The order of the levels of a model metal cluster of 138 electrons with a lowered centre

In the continuum in three dimensions, H = −½∇² + V(r) in atomic units, with V(r) = −0.22/(1 + e^((r − 21)/1.6)) − 0.15e^(−0.01r²). The parameters are round model values. A level's label starts with its number of radial nodes plus one. In what order do the bound levels come, as 138 spin-½ particles fill them, and how short a proof does each step have?

Bounds are rounded outwards (lower ones down, upper ones up), and each staircase's heights away from the curve that it bounds, sometimes with an extra margin. Gaps between levels come from the printed numbers.

At a fixed energy ε, the reduced radial function obeys w″ = Qw, with Q = ℓ(ℓ + 1)/r² + 2(V − ε). By Sturm's theorem its zeros count the sector's levels below ε, and raising Q can only remove zeros. So a staircase above Q can prove that one level is below ε, and a staircase below Q that the next is above. The table lists consecutive levels from a validated integration, leaving out the deepest, with the running number of states. It then gives the gap to the next level, between the middles of their intervals and relative to the lower one's binding energy, a separating ε, and the fewest steps found for the two staircases, with at most 60 each and round radii.

level | E between | states | gap | ε | steps
2d | −0.16893 and −0.16892 | 52 | 4.0% | −0.164 | 30 + 30
1g | −0.16217 and −0.16216 | 70 | 14% | −0.155 | 11 + 12
3p | −0.13989 and −0.13988 | 76 | 2.2% | – | none found
2f | −0.13681 and −0.13680 | 90 | 1.9% | – | none found
1h | −0.13426 and −0.13425 | 112 | 21% | −0.12 | 8 + 11
4s | −0.106662 and −0.106661 | 114 | 0.75% | – | none found
1i | −0.105863 and −0.105862 | 140 | 0.49% | – | none found
3d | −0.105343 and −0.105342 | 150 | 1.9% | – | none found
2g | −0.10333 and −0.10332 | 168 | 26% | −0.09 | 13 + 5
1j | −0.07654 and −0.07653 | 198 | – | – | –
In this model the 138 particles leave two places free in 1i.

Three of these pairs of staircases are written out below. On a step of height ±k², let a be k times its length. Then y = w′/w becomes k(y + k tanh a)/(k + y tanh a) for +k², and k(y − k tan a)/(k + y tan a) for −k². w starts at zero, and the last step adds a zero if it's entered with y < −k. A wall is an infinitely high step, which starts w at zero or ends the count. Each row gives the radius where a step ends, its height (proved in interval arithmetic), a, the new y and the zeros so far. The proof itself uses unrounded a and y.

For 1g < −0.155, Q = 20/r² + 0.31 − 0.44/(1 + e^(0.625(r − 21))) − 0.3e^(−0.01r²), and a staircase above Q must give at least one zero:
r | height | a | y | zeros
5.3 | wall | – | ∞ | 0
7.4 | 0.3555 | 1.252 | 0.7024 | 0
9 | 0.0619 | 0.3981 | 0.3852 | 0
10.5 | −0.0162 | 0.1909 | 0.2275 | 0
12 | −0.0475 | 0.3269 | 0.1134 | 0
15.5 | −0.0601 | 0.8580 | −0.1108 | 0
17 | −0.044 | 0.3146 | −0.2163 | 0
18 | −0.0215 | 0.1466 | −0.3043 | 0
19.5 | 0.0398 | 0.2992 | −0.4423 | 0
21 | 0.1318 | 0.5446 | −0.6633 | 0
∞ | 0.3308 | – | k ≈ 0.5752 | 1

For 3p > −0.155, Q = 2/r² + 0.31 − 0.44/(1 + e^(0.625(r − 21))) − 0.3e^(−0.01r²), and a staircase below Q must give at most two zeros:
r | height | a | y | zeros
1.5 | 0.465 | 1.023 | 0.8844 | 0
2.35 | −0.052 | 0.1938 | 0.4767 | 0
3.3 | −0.216 | 0.4415 | 0.1731 | 0
8.6 | −0.286 | 2.834 | 0.3820 | 1
10 | −0.246 | 0.6944 | −0.01888 | 1
14.5 | −0.22 | 2.111 | 0.7157 | 2
16.5 | −0.15 | 0.7746 | 0.1199 | 2
18 | −0.118 | 0.5153 | −0.06233 | 2
19 | −0.078 | 0.2793 | −0.1522 | 2
20.5 | −0.035 | 0.2806 | −0.2692 | 2
22.5 | 0.056 | 0.4733 | −0.3307 | 2
∞ | 0.188 | – | k ≈ 0.4336 | 2

For 1h < −0.12, Q = 30/r² + 0.24 − 0.44/(1 + e^(0.625(r − 21))) − 0.3e^(−0.01r²), and a staircase above Q must give at least one zero:
r | height | a | y | zeros
7.1 | wall | – | ∞ | 0
9.6 | 0.214 | 1.157 | 0.5642 | 0
11.5 | 0.0066 | 0.1544 | 0.2794 | 0
13.5 | −0.0519 | 0.4556 | 0.1048 | 0
17 | −0.0794 | 0.9862 | −0.2055 | 0
19 | −0.027 | 0.3286 | −0.4560 | 0
22 | 0.1463 | 1.147 | −5.507 | 0
∞ | 0.2729 | – | k ≈ 0.5224 | 1

For 4s > −0.12, Q = 0.02(12 − 22/(1 + e^(0.625(r − 21))) − 15e^(−0.01r²)), and a staircase below Q must give at most three zeros:
r | height | a | y | zeros
5.3 | −0.501 | 3.751 | 1.013 | 1
6.8 | −0.427 | 0.9802 | 0.01161 | 1
10.5 | −0.389 | 2.308 | 0.7136 | 2
12 | −0.3 | 0.8216 | 0.05196 | 2
16.5 | −0.27 | 2.338 | 0.6588 | 3
18 | −0.195 | 0.6624 | 0.1453 | 3
19 | −0.154 | 0.3924 | −0.01483 | 3
20 | −0.111 | 0.3332 | −0.1322 | 3
21 | −0.053 | 0.2302 | −0.2151 | 3
23 | 0.016 | 0.2530 | −0.3174 | 3
∞ | 0.14 | – | k ≈ 0.3742 | 3

For 2g < −0.09, Q = 20/r² + 0.18 − 0.44/(1 + e^(0.625(r − 21))) − 0.3e^(−0.01r²), and a staircase above Q must give at least two zeros:
r | height | a | y | zeros
4.3 | wall | – | ∞ | 0
5.9 | 0.573 | 1.211 | 0.9044 | 0
7.1 | 0.103 | 0.3851 | 0.5024 | 0
8.1 | −0.044 | 0.2098 | 0.3032 | 0
9.2 | −0.11 | 0.3648 | 0.1308 | 0
10.5 | −0.152 | 0.5068 | −0.07219 | 0
17 | −0.174 | 2.711 | 0.1105 | 1
18 | −0.151 | 0.3886 | −0.04356 | 1
19 | −0.114 | 0.3376 | −0.1698 | 1
20 | −0.062 | 0.2490 | −0.2820 | 1
21 | 0.002 | 0.04472 | −0.3899 | 1
22.5 | 0.094 | 0.4599 | −0.5693 | 1
∞ | 0.201 | – | k ≈ 0.4483 | 2

For 1j > −0.09, Q = 56/r² + 0.18 − 0.44/(1 + e^(0.625(r − 21))) − 0.3e^(−0.01r²), and a staircase below Q must give no zeros:
r | height | a | y | zeros
11.5 | 0.0846 | 3.345 | 0.2916 | 0
14 | −0.0111 | 0.2634 | 0.1507 | 0
20 | −0.0498 | 1.339 | −0.2058 | 0
22.5 | 0.0279 | 0.4176 | −0.2724 | 0
∞ | 0.1648 | – | k ≈ 0.4060 | 0